How low can the lattice energy of rigid-ion Li₄Br₂O be, over all crystal structures?

Ions are modelled as classical hard spheres with central point charges: Li⁺ of radius 0.75 Å, Br⁻ of radius 1.95 Å and O²⁻ of radius 1.4 Å. Two ions that don't overlap have the energy Z_i Z_j/r, with r in Å, so the unit is e²/(4πε₀ Å), about 14.4 eV. The radii only define a model, which needn't reproduce a real compound. Bound E₀, the infimum of the Ewald energy per formula unit over all periodic arrangements with the composition Li₄Br₂O, at any density and with any cell.

Bounds are rounded outwards (lower ones down, upper ones up), and the separate crystals' energies up. Gaps come from the printed bounds, as does the final percentage saved, which is rounded up.

Onsager spreads each charge over its ion's surface. By Newton's theorem no pair energy changes, and the total with the self-energies Z²/(2R) is a nonnegative field energy. So E₀ ≥ −(4/0.75 + 2/1.95 + 4/1.4)/2 ≈ −(5.33333 + 1.02564 + 2.85714)/2 ≥ −4.609. Shells of like sign may overlap, since that only lowers their repulsion. So the cations' shells can grow by δ if the anions' shrink by δ. The best δ solves 4/(0.75 + δ)² = 2/(1.95 − δ)² + 4/(1.4 − δ)², and δ = 0.27 gives E₀ ≥ −(4/1.02 + 2/1.68 + 4/1.13)/2 ≈ −(3.9216 + 1.1905 + 3.5398)/2 ≥ −4.326.

The contact distances are Li–Li 1.5, Li–Br 2.7, Li–O 2.15, Br–Br 3.9, Br–O 3.35, O–O 2.8, and the radius ratios are 0.38 and 0.54. Each structure type (or its antitype) below has its free parameters tuned within a range and is shrunk until ions touch. Only the nearest shells are listed.
type | Br around Li | O around Li | touching, to 0.5% | volume (Å³) | E, at most
K₂NiF₄ (c/a = 3.16) | 0.5 at 2.70, 2 at 2.92 | 1.5 at 2.15–2.16, 4 at 4.82 | Li–Br, Li–O | 127 | −3.490
spinel | 3 at 2.90, 3 at 4.71 | 1 at 2.16, 3 at 4.54 | Li–O, Br–Br | 168 | −3.267
The first is I4/mmm with a = 4.311 and c/a = 3.163, Br at (0, 0, 0.356), O at (0, 0, 0), Li at (0, 1/2, 0) and (0, 0, 0.158). Separate crystals, 2 LiBr (rock salt type, −0.63369 each) + Li₂O (fluorite type, −2.34362), give −3.611, which is lower.
The K₂NiF₄ type lies 0.836 above the better smearing bound. No shells overlap in it, so all of that is field energy.

More generally, replace each pair energy by a smooth h_ij(r) that is no larger beyond contact. If the matrix of Fourier transforms ĥ_ij(k) is positive semidefinite, the sum of h over all pairs and self-pairs is a sum of squares over k, so E₀ ≥ −[4h_LiLi(0) + 2h_BrBr(0) + h_OO(0)]/2. A semidefinite program takes h_ij as a Gaussian-smoothed pair energy plus a polynomial in r² times a Gaussian, and interval arithmetic verifies it. Its dual is the relaxed optimum, a set of neighbour shells (uncertified, and counted only above 0.02 neighbours) that no crystal need have. Gaps are relative to the best lattice energy found.
method | Br touching Li | O touching Li | h_LiLi(0), h_BrBr(0), h_OO(0) | lower bound | gap | seconds (per Gaussian width)
ionic radii | – | – | 1.33333, 0.51282, 2.85714 | −4.609 | 28% | –
shifted radii | – | – | 0.9804, 0.5952, 3.5398 | −4.326 | 20% | –
degree 3 | 4.48 | 3.6 | 0.8824, 0.5934, 3.2290 | −3.973 | 10% | 0.3
degree 7 | 2.59 | 3.35 | 0.8669, 0.5462, 3.1922 | −3.877 | 7.4% | 0.7
degree 15 | 2.47 | 3.3 | 0.86685, 0.54126, 3.18416 | −3.868 | 7.1% | 1.2
degree 23 | 2.47 | 3.3 | 0.867, 0.541, 3.184 | −3.867 | 7.1% | 2.3
So −3.867 ≤ E₀ ≤ −3.611.

nearest shells | relaxed optimum | K₂NiF₄ type
Li around Li | 9.61 at 2.68, 15.5 at 4.05 | 6 at 3.05, 2 at 3.95
Br around Li | 2.47 at 2.70, 6.66 at 4.80 | 0.5 at 2.70, 2 at 2.92
O around Li | 3.3 at 2.15, 9.49 at 4.16 | 1.5 at 2.15–2.16, 4 at 4.82
Br around Br | 9.25 at 6.73 | 1 at 3.93, 4 at 4.20
O around Br | 3.87 at 3.56, 3.05 at 4.85 | 4 at 3.63, 1 at 4.85
O around O | 8.51 at 2.91, 8.43 at 4.22 | 4 at 4.31, 4 at 6.10
Without the hard cores between like charges, the gap grows by less than a hundredth of itself.

So forming Li₄Br₂O from the separate crystals above can save at most 7.1% of their lattice energy.